Is HCaCl linear or bent?

Let ρ be the departure of the H–Ca–Cl angle of HCaCl from 180°, in radians, and model the bend as motion in a whole plane with radius ρ. In cm⁻¹,

H = −4.48∇² + V, V = 657ρ² + 555ρ⁴.

V was fitted to CCSD(T)/def2-TZVPP energies along a relaxed scan to ρ = 1.4 (rms error 9 cm⁻¹), and K = 4.48 comes from the mass-weighted length of that path's inner part; the rounded numbers define H. Its levels E(n, ℓ) have n radial nodes and angular momentum ℓ. Bound γ = 1 − 4[E(0,1) − E(0,0)]/[E(1,0) − E(0,0)], which is −1 for a harmonic linear molecule and +1 for a rigidly bent one. All claims are about this model, not about experiment.

Bounds, including derived ones, are rounded outwards (lower ones down, upper ones up). Slacks come from the printed numbers.

V is lowest at 180°, with harmonic quantum 2√(4.48·657) = 108.5. Put t = ρ². The uncertainty relation in sector ℓ is ⟨−∇²⟩⟨t⟩ ≥ (ℓ + 1)², so a line under V(t) gives a bound. V exceeds its tangent at t = b by 555(t − b)². For ℓ = 0, b = 0.08 gives −3.55 + 2√(4.48·745.8), so E(0,0) ≥ 112.0. For ℓ = 1, b = 0.15 gives −12.49 + 4√(4.48·823.5), so E(0,1) ≥ 230.4. For ℓ = 2, b = 0.2 gives −22.20 + 6√(4.48·879), so E(0,2) ≥ 354.3.

From above, the radial function ρ^p exp(−kt) has ⟨tʲ⟩ = (p + 1)…(p + j)/(2k)ʲ and kinetic energy 2Kk(1 + ℓ²/p), or 2Kk at ℓ = 0. For ℓ = 0, p = 0 and k = 6.77 give kinetic energy 60.6592 and ⟨V⟩ = 48.5229 + 6.0546, so E(0,0) ≤ 115.237. For ℓ = 1, p = 1 and k = 7.06 give kinetic energy 126.515 and ⟨V⟩ = 93.059 + 16.702, so E(0,1) ≤ 236.28. For ℓ = 2, p = 2 and k = 7.32 give kinetic energy 196.762 and ⟨V⟩ = 134.631 + 31.074, so E(0,2) ≤ 362.47.

Barta's bound, the least local energy Hψ/ψ of a nodeless radial function, can follow the shape of V. The function exp(−13.6603t)(1 + 0.329t)^22 has local energy

(115.088 + 78.9463t − 20.6598t² + 74.3529t³ + 60.0738t⁴)/(1 + 0.329t)²,

which dips to 115.0876 at t = 0 and 115.0903 at t = 0.18. The table gives its minimum, checked by Sturm's theorem, and each bound's slack, which is its distance to the opposite bound in the last row of the final table, relative to the zero-point energy 115.2.

ℓ | Barta's function | bound | slack | slack of the tangent | slack from above
0 | exp(−13.6603t)(1 + 0.329t)^22 | 115.087 | 0.071% | 2.8% | 0.060%
1 | ρ exp(−16.329t)(1 + 0.232t)^42 | 236.00 | 0.097% | 5.0% | 0.15%
2 | ρ² exp(−18.255t)(1 + 0.192t)^60 | 362.07 | 0.11% | 6.9% | 0.24%

E(1,0) has a node, so Barta's bound does not reach it. Write V = −75.9795 + 1067.7ρ² + 555(ρ² − 0.37)², and replace the square of R = ρ² − 0.37 by RPR ≤ R², where P projects on N states of the oscillator in front, as Bazley and Fox do. That lowers every level and leaves a finite matrix. With Ritz values from above, in N + 1 states:

N | E(0,0) | E(0,1) | E(0,2) | E(1,0) | γ | time
1 | [113.5, 115.2] | [232.1, 236.3] | [355.6, 362.5] | [341, 369] | [−1.18, −0.83] | 10 ms
2 | [115.120, 115.170] | [236.046, 236.114] | [362.146, 362.194] | [359.0, 368.1] | [−0.985, −0.911] | 10 ms
3 | [115.1672, 115.1685] | [236.1059, 236.1120] | [362.177, 362.193] | [367.584, 367.659] | [−0.91660, −0.91590] | 10 ms
4 | [115.16836, 115.16840] | [236.11166, 236.11171] | [362.19221, 362.19227] | [367.633, 367.659] | [−0.91621, −0.91600] | 20 ms
5 | [115.16839, 115.16840] | [236.11169, 236.11171] | [362.19221, 362.19226] | [367.65720, 367.65730] | [−0.916019, −0.916017] | 10 ms

So in this model HCaCl is close to the linear limit. E(1,0) − E(0,2), which is zero for an oscillator, lies in [5.4649, 5.4651]; first order in 555ρ⁴ gives 2·555·4.48/657 = 7.57.

Gaps and ratios use the printed bounds unless stated. Intermediate decimals and uncertified values are each rounded from full precision. The verdict uses the row N = 5.